Concavity between exact solutions for a sextic potential on the line

(a) A particle on the line has H = −d²/dx² + V with V = x⁶/4 − 2x⁴ + x² (ħ²/2m = 1). E₀ is its lowest energy. Enclose E₀ using nearby potentials whose lowest states are known in closed form.
(b) As in (a), with V = 9x⁶ − 12x⁴ − 14x².

Bounds, including those on roots, are rounded outwards (lower ones down, upper ones up). Gaps and percentages come from the rounded numbers as printed.

(a) The ground state has no node, so work among even states. By symmetry all formulas are written for x > 0.

Let λ be the coefficient of x² in V, here 1. The lowest level E(λ) is a minimum of linear functions, so it is concave. With φ = e^(x² − x⁴/8),
  Hφ = [(λ − 5/2)x² − 2]φ
  H(x²φ) = [(λ − 1/2)x⁴ − 10x² − 2]φ
  H(x⁴φ) = [(λ + 3/2)x⁶ − 18x⁴ − 12x²]φ
At λ = 5/2 − 2N, H keeps polynomials of degree N in x², times φ. The N + 1 eigenfunctions so found have at most N nodes in x > 0, so they are the lowest.

N = 0, λ = 5/2: E = −2.

N = 1, λ = 1/2: the matrix [[−2, −2], [−2, −10]] has the characteristic polynomial E² + 12E + 16, with lowest root −6 − 2√5, between −10.4722 and −10.4721.

N = 2, λ = −3/2: the matrix [[−2, −2, 0], [−4, −10, −12], [0, −2, −18]] has the characteristic polynomial E³ + 30E² + 204E + 168, with lowest root between −20.4068 and −20.4067.

The chord from N = 0 to 1 lies under the curve, so E₀ ≥ (1/4)(−2) + (3/4)(−10.4722) ≥ −8.3542. The chord from N = 2 to 1, continued, lies over it: E₀ ≤ (5/4)(−10.4721) − (1/4)(−20.4068) ≤ −7.9884.

So −8.3542 ≤ E₀ ≤ −7.9884, a gap of 6.6% of the zero-point energy (5.57). Numerically (uncertified) E₀ ≈ −8.18872. On the same scale the lower bound misses it by 3.0%, and the upper by 3.6%.

(b) Let λ be the coefficient of x² in V, here −14. With φ = e^(x² − 3x⁴/4),
  Hφ = [(λ + 5)x² − 2]φ
  H(x²φ) = [(λ + 17)x⁴ − 10x² − 2]φ
  H(x⁴φ) = [(λ + 29)x⁶ − 18x⁴ − 12x²]φ
At λ = −12N − 5, H keeps polynomials of degree N in x², times φ.

N = 0, λ = −5: E = −2.

N = 1, λ = −17: the matrix [[−2, −2], [−12, −10]] has the characteristic polynomial E² + 12E − 4, with lowest root −6 − 2√10, between −12.3246 and −12.3245.

N = 2, λ = −29: the matrix [[−2, −2, 0], [−24, −10, −12], [0, −12, −18]] has the characteristic polynomial E³ + 30E² + 44E − 792, with lowest root between −27.3297 and −27.3296.

The chord from N = 0 to 1 lies under the curve, so E₀ ≥ (1/4)(−2) + (3/4)(−12.3246) ≥ −9.7435. The chord from N = 2 to 1, continued, lies over it: E₀ ≤ (5/4)(−12.3245) − (1/4)(−27.3297) ≤ −8.5732.

A rough trial state does no better. Take ψ = (1 + 18x²)φ with φ = e^(−3x²/2), so that ψ′/φ = 33x − 54x³. Averaging over the normalized φ², ⟨xⁿ⁺²⟩/⟨xⁿ⟩ = (n + 1)/6, so ⟨x²⟩ = 1/6, ⟨x⁴⟩ = 1/12, ⟨x⁶⟩ = 5/72, ⟨x⁸⟩ = 35/432 and ⟨x¹⁰⟩ = 35/288. Then
  norm = ⟨324x⁴ + 36x² + 1⟩ = 27 + 6 + 1 = 34
  kinetic = ⟨2916x⁶ − 3564x⁴ + 1089x²⟩ = 405/2 − 297 + 363/2 = 87
  potential = ⟨2916x¹⁰ − 3564x⁸ − 4959x⁶ − 516x⁴ − 14x²⟩ = 2835/8 − 1155/4 − 2755/8 − 43 − 7/3 = −3889/12
and E₀ ≤ (87 − 3889/12)/34 = −2845/408 < −6.9730.

So −9.7435 ≤ E₀ ≤ −8.5732, a gap of 12% of the zero-point energy (9.53). Numerically (uncertified) E₀ ≈ −9.17979. On the same scale the lower bound misses it by 5.9%, and the upper bounds −8.5732 and −6.9730 by 6.4% and 23%.